Ising model on the hcp lattice, with J₁, J₁′, J₃, J₄ and h

The infinite hcp lattice consists of the integer points (x, y, z) with x − y ≡ 0 mod 3 for even z and x − y ≡ 1 mod 3 for odd z, with metric R² = x² + xy + y² + 2z². Each site has a spin σ = ±1, and H = Σ J σᵢσⱼ − Σ h σᵢ, counting each pair once, with couplings labelled by symmetry class.

class | R² | example | pairs per site
1 | 3 | (0,0,0) to (1,1,0), Δz = 0 | 3
1′ | 3 | (0,0,0) to (1,0,1), Δz = ±1 | 3
3 | 8 | (0,0,0) to (0,0,2) | 1
4 | 9 | (0,0,0) to (2,1,1), Δz = ±1 | 6

Bound the ground-state energy per site, E₀, for (J₁, J₁′, J₃, J₄, h) = (3, 2, 1, 1, 21), (3, −1, −1, 1, 20), (10, 9, 4, 1, 31) and (5, −3, 1, 1, 7).

With spatial averages M = ⟨σ⟩ and C = ⟨σᵢσⱼ⟩, the energy per site is E = 3J₁C₁ + 3J₁′C₁′ + J₃C₃ + 6J₄C₄ − hM. An inequality that holds in every state of a small cluster can be averaged over all the cluster's symmetry images. That makes it a linear constraint on these moments in any configuration, periodic or not. Below, a, b, c, … are the values on a cluster's sites, in order, and brackets give the classes of their pairs. Each step adds a constraint that the last optimum violates, and minimizes E again. The steps were picked from a wider search, with the final certificate known.

For (3, 2, 1, 1, 21), E = −21M + 9C₁ + 6C₁′ + C₃ + 6C₄. Term by term, E ≥ −43 at the moments (M, C₁, C₁′, C₃, C₄) = (1, −1, −1, −1, −1).
On the pair a (0,0,0), b (1,1,0) [in class 1], L₁ = ⟨(1−a)(1−b)⟩ = 1 − 2M + C₁ ≥ 0. It was −2 at the last optimum; now linear programming gives E ≥ −25 at (1, 1, −1, −1, −1).
On (0,0,0), (1,0,1) [in class 1′], L₂ = ⟨(1−a)(1−b)⟩ = 1 − 2M + C₁′ ≥ 0. It was −2; now E ≥ −22 at (0, −1, −1, −1, −1).
On the triangle a (0,0,0), b (−1,2,0), c (2,1,1) [ab in class 1; ac, bc in 4], ⟨(a+b+c)²⟩ = 3 + 2C₁ + 4C₄ ≥ 1, as the sum is odd, so L₃ = 1 + C₁ + 2C₄ ≥ 0. It was −2; now E ≥ −16 at (0, −1, −1, −1, 0).
On (0,0,0), (1,1,0), (−1,2,0) [all pairs in class 1], (a+b+c)² ≥ 1 gives L₄ = 1 + 3C₁ ≥ 0. It was −2; now E ≥ −15 at (1/3, −1/3, −1/3, −1, −1/3).
On (0,0,0), (0,0,2) [in class 3], L₅ = ⟨(1−a)(1−b)⟩ = 1 − 2M + C₃ ≥ 0. It was −2/3; now E ≥ −43/3 at (1/3, −1/3, −1/3, −1/3, −1/3).
On the tetrahedron a (0,0,0), b (1,1,0), c (−1,2,0), d (0,−1,1) [ab, ac, bc in 1; ad in 1′; bd, cd in 4], ⟨(a+b+c+d−1)²⟩ = 5 − 8M + 6C₁ + 2C₁′ + 4C₄ ≥ 1, so L₆ = 2 − 4M + 3C₁ + C₁′ + 2C₄ ≥ 0. It was −4/3; now E ≥ −11 at (1, 1, 1, 1, −1).
On a (1,0,−1), b (1,1,0), c (2,2,0), d (0,3,0), e (1,0,1) [bc, bd, cd in 1; ab, be in 1′; ae in 3; ac, ad, ce, de in 4], ⟨(a+b+c+d+e−2)²⟩ = 9 − 20M + 6C₁ + 4C₁′ + 2C₃ + 8C₄ ≥ 1, so L₇ = 4 − 10M + 3C₁ + 2C₁′ + C₃ + 4C₄ ≥ 0. It was −4; now E ≥ −31/3 at (1/3, −1/3, −1/3, −1/3, 1/3).
On the regular tetrahedron a (2,−1,0), b (0,0,0), c (1,1,0), d (1,0,1) [ab, ac, bc in 1; ad, bd, cd in 1′], ⟨(a+b+c+d−1)²⟩ = 5 − 8M + 6C₁ + 6C₁′ ≥ 1, so L₈ = 2 − 4M + 3C₁ + 3C₁′ ≥ 0. It was −4/3; now E ≥ −19/2 at (1/2, 0, 0, 1, 0).
The certificate is E + 19/2 = (9/8)L₁ + (9/8)L₂ + L₆ + L₇ + (5/8)L₈, in which no term is negative. From above, a search of periodic cells suggests σ = −1 only at (0,0,0), (0,2,1), with periods (0,0,2), (2,2,0), (−2,4,0) (8-site cell, D0₁₉ order). Per cell 12 of 24, 12 of 24, 0 of 8 and 24 of 48 pairs are antiparallel, which matches the optimum, so E₀ = −19/2.
Relative to the ordering energy (a uniformly random configuration’s energy minus this one’s), 19/2, the gap went 353%, 163%, 132%, 68%, 58%, 51%, 16%, 8.8%, 0, and dropping one constraint reopens it to 16% (L₁), 1.8% (L₆), 16% (L₇) or 8.8% (L₈). Dropping just L₂ costs nothing. For general couplings the multipliers are (6J₁ − 18J₁′ − 36J₄ + 3h)/8 on L₁, (6J₁′ + 12J₄ + 3h − 18J₁ − 24J₃)/8 on L₂, 3J₄ − 2J₃ on L₆, J₃ on L₇ and (6J₁ + 6J₁′ + 8J₃ − 12J₄ − h)/8 on L₈. Varying J₃ alone, the proof holds for 3/8 ≤ J₃ ≤ 11/8. Above 11/8 the structure is beaten by σ = −1 only where x + y − z ≡ 0 mod 3 (6-site cell), with moments (1/3, −1/3, 1/9, −1/3, 1/9).

For (3, −1, −1, 1, 20), E = −20M + 9C₁ − 3C₁′ − C₃ + 6C₄. With L₁ to L₈, E ≥ −17 at (1/2, 0, 1, 1, −1/2).
On (0,0,0), (2,1,1) [in class 4], L₉ = ⟨(1−a)(1−b)⟩ = 1 − 2M + C₄ ≥ 0. It was −1/2; now E ≥ −47/3 at (1/3, −1/3, 1, 1, −1/3).
On (0,0,0), (1,1,0), (1,0,1) [ab in 1; ac, bc in 1′], (a+b−c)² ≥ 1 gives L₁₀ = 1 + C₁ − 2C₁′ ≥ 0. It was −4/3; now E ≥ −13 at (3/7, −1/7, 3/7, 1, −1/7).
On the sites of L₈, ⟨(a+b+c−d−1)²⟩ = 5 − 4M + 6C₁ − 6C₁′ ≥ 1, so L₁₁ = 2 − 2M + 3C₁ − 3C₁′ ≥ 0. It was −4/7; now E ≥ −135/11 at (5/11, −1/11, 3/11, 1, −1/11).
On a (0,0,0), b (1,1,0), c (−1,2,0), d (0,3,0), e (1,0,1), f (−1,1,1), g (2,1,1), k (0,2,1), add these lines, whose means follow the arrows:
  −2(a + f) − 4(b + c + e + k) − 6(d + g) → −32M
  2(ab + ac + bc + ef + ek + fk) + bd + cd + eg + gk → 16C₁
  2(bg + dk) − (ae + cf) − 2af → 0, in class 1′
  2(ag + cg + de + df) → 8C₄
  2dg − (ak + bf) → 0, in a further class 2, with R² = 6
Over 2⁸ states the least sum is −16, so L₁₂ = 2 − 4M + 2C₁ + C₄ ≥ 0. It was −1/11; now E ≥ −12 at (1/2, 0, 1/3, 1, 0).
The certificate is E + 12 = 3L₉ + L₁₁ + 3L₁₂ + (1 − C₃). Take σ = −1 only where y ≡ 0 mod 4 (8-site cell). Per cell 12 of 24, 8 of 24, 0 of 8 and 24 of 48 pairs are antiparallel, which matches the optimum, so E₀ = −12.
Relative to the ordering energy, 12, the gap went 42%, 31%, 8.3%, 2.3%, 0, and dropping one constraint reopens it to 25% (L₉), 4.2% (L₁₁) or 2.3% (L₁₂). The simpler choice of σ = −1 only where y ≡ 0 mod 3 (6-site cell) has moments (1/3, −1/3, 1/9, 1, 1/9), so the certificate's nonzero terms are L₉ = 4/9 and L₁₂ = 1/9, and it lies 3·(4/9) + 3·(1/9) = 5/3 above the lower bound.

For (10, 9, 4, 1, 31), E = −31M + 30C₁ + 27C₁′ + 4C₃ + 6C₄. With L₁ to L₁₂, E ≥ −55/2 at (−1/2, −1/3, −1, −1, −1/3).
On the triangular bipyramid a (1,0,−1), b (2,−1,0), c (0,0,0), d (1,1,0), e (1,0,1) [bc, bd, cd in 1; ab, ac, ad, be, ce, de in 1′; ae in 3], ⟨(a+b+c+d+e)²⟩ = 5 + 6C₁ + 12C₁′ + 2C₃ ≥ 1, so L₁₃ = 2 + 3C₁ + 6C₁′ + C₃ ≥ 0. It was −6; now E ≥ −104/5 at (1/5, −1/3, −1/15, −3/5, −1/15).
On a (0,0,0), b (1,1,0), c (−1,2,0), d (0,−1,1), e (1,0,1), f (−1,1,1), g (0,2,1), k (0,0,2), add:
  −(a + b + c + d + e + f) → −6M
  ab + ac + bc + de + df + ef → 6C₁
  ad + ae + af + be + cf → 5C₁′
  ak → C₃
  bd + cd → 2C₄
  bf + ce − (ag + gk) → 0, in class 2
Over 2⁸ states the least sum is −4, so L₁₄ = 4 − 6M + 6C₁ + 5C₁′ + C₃ + 2C₄ ≥ 0. It was −4/15; now E ≥ −20 at (1/5, −1/3, −1/15, −3/5, 1/15).
The certificate is E + 20 = (1/2)L₄ + (1/2)L₅ + 3L₈ + (1/2)L₁₃ + 3L₁₄. Take σ = −1 only where 2x − z ≡ 0, 1 mod 5 (10-site cell). Per cell 20 of 30, 16 of 30, 8 of 10 and 28 of 60 pairs are antiparallel, which matches the optimum, so E₀ = −20.
Relative to the ordering energy, 20, the gap went 38%, 4.0%, 0, and dropping one constraint reopens it to 1.4% (L₄), 1.3% (L₅), 17% (L₈), 13% (L₁₃) or 4.0% (L₁₄). As M = 1/5 + (1/10)L₄ − (1/10)L₅ − (1/5)L₈ + (1/10)L₁₃, any configuration within ε of E₀ has 1/5 − (1/5)ε ≤ M ≤ 1/5 + (1/5)ε.

For (5, −3, 1, 1, 7), E = −7M + 15C₁ − 9C₁′ + C₃ + 6C₄. With L₁ to L₁₄, E ≥ −11 at (0, −1/3, 1/3, −1, −1/3).
On the sites of L₁₃, ⟨(b+c+d−a−e)²⟩ = 5 + 6C₁ − 12C₁′ + 2C₃ ≥ 1, so L₁₅ = 2 + 3C₁ − 6C₁′ + C₃ ≥ 0. It was −2; now E ≥ −68/7 at (1/7, −1/3, 5/21, 3/7, −1/3).
On a (2,−1,0), b (0,0,0), c (3,0,0), d (1,1,0), e (−1,2,0), f (2,2,0), g (0,3,0), k (1,0,1), l (2,1,1), m (0,2,1), add:
  −(a + b + c + e + f + g) − 2d → −8M
  ab + ac + ad + bd + be + cd + cf + de + df + dg + eg + fg → 12C₁
  −(ak + bk + cl + em + fl + gm) → −6C₁′
  am + bl + cm + el + fk + gk → 6C₄
Over 2¹⁰ states the least sum is −8, so L₁₆ = 4 − 4M + 6C₁ − 3C₁′ + 3C₄ ≥ 0. It was −2/7; now E ≥ −75/8 at (1/8, −1/3, 1/6, 0, −1/3).
On a (2,−1,0), b (0,0,0), c (3,0,0), d (1,1,0), e (−1,2,0), f (2,2,0), g (0,3,0), k (3,−1,1), l (1,0,1), m (−1,1,1), o (2,1,1), p (0,2,1), r (1,3,1), add:
  −2(a + b + c + e + f + g + k + m + r) − 3(d + l + o + p) → −30M
  3(ac + ad + bd + be + cd + de + df + dg + fg + kl + ko + lm + mp + or + pr) + 2(ab + cf + eg + lo + lp + op) → 57C₁
  dl + do + dp − (ak + bm + ck + em + fr + gr) → −3C₁′
  3(ap + bo + cp + eo + fl + gl) + 2(am + bk + cr + er + fk + gm) → 30C₄
Over 2¹³ states the least sum is −30, so L₁₇ = 10 − 10M + 19C₁ − C₁′ + 10C₄ ≥ 0. It was −13/12; now E ≥ −9 at (1/4, −1/4, 1/4, 1/4, −1/4).
The certificate is E + 9 = (1/8)L₁₁ + L₁₅ + (3/4)L₁₆ + (3/8)L₁₇. Take σ = −1 only where y ≡ 0, 1 mod 4 (8-site cell). Per cell 16 of 24, 8 of 24, 0 of 8 and 32 of 48 pairs are antiparallel, and the moments are (0, −1/3, 1/3, 1, −1/3), so E₀ = −9.
Relative to the ordering energy, 9, the gap went 22%, 7.9%, 4.2%, 0, and dropping one constraint reopens it to 0.34% (L₁₁), 22% (L₁₅), 2.0% (L₁₆) or 4.2% (L₁₇). The simpler choice of σ = −1 only where x + y − z ≡ 0 mod 3 (6-site cell) has moments (1/3, −1/3, 1/9, −1/3, 1/9), so the certificate's nonzero terms are L₁₆ = 2/3 and L₁₇ = 4/3, and it lies (3/4)·(2/3) + (3/8)·(4/3) = 1 above the lower bound.

The searches whose results were kept took 2 s.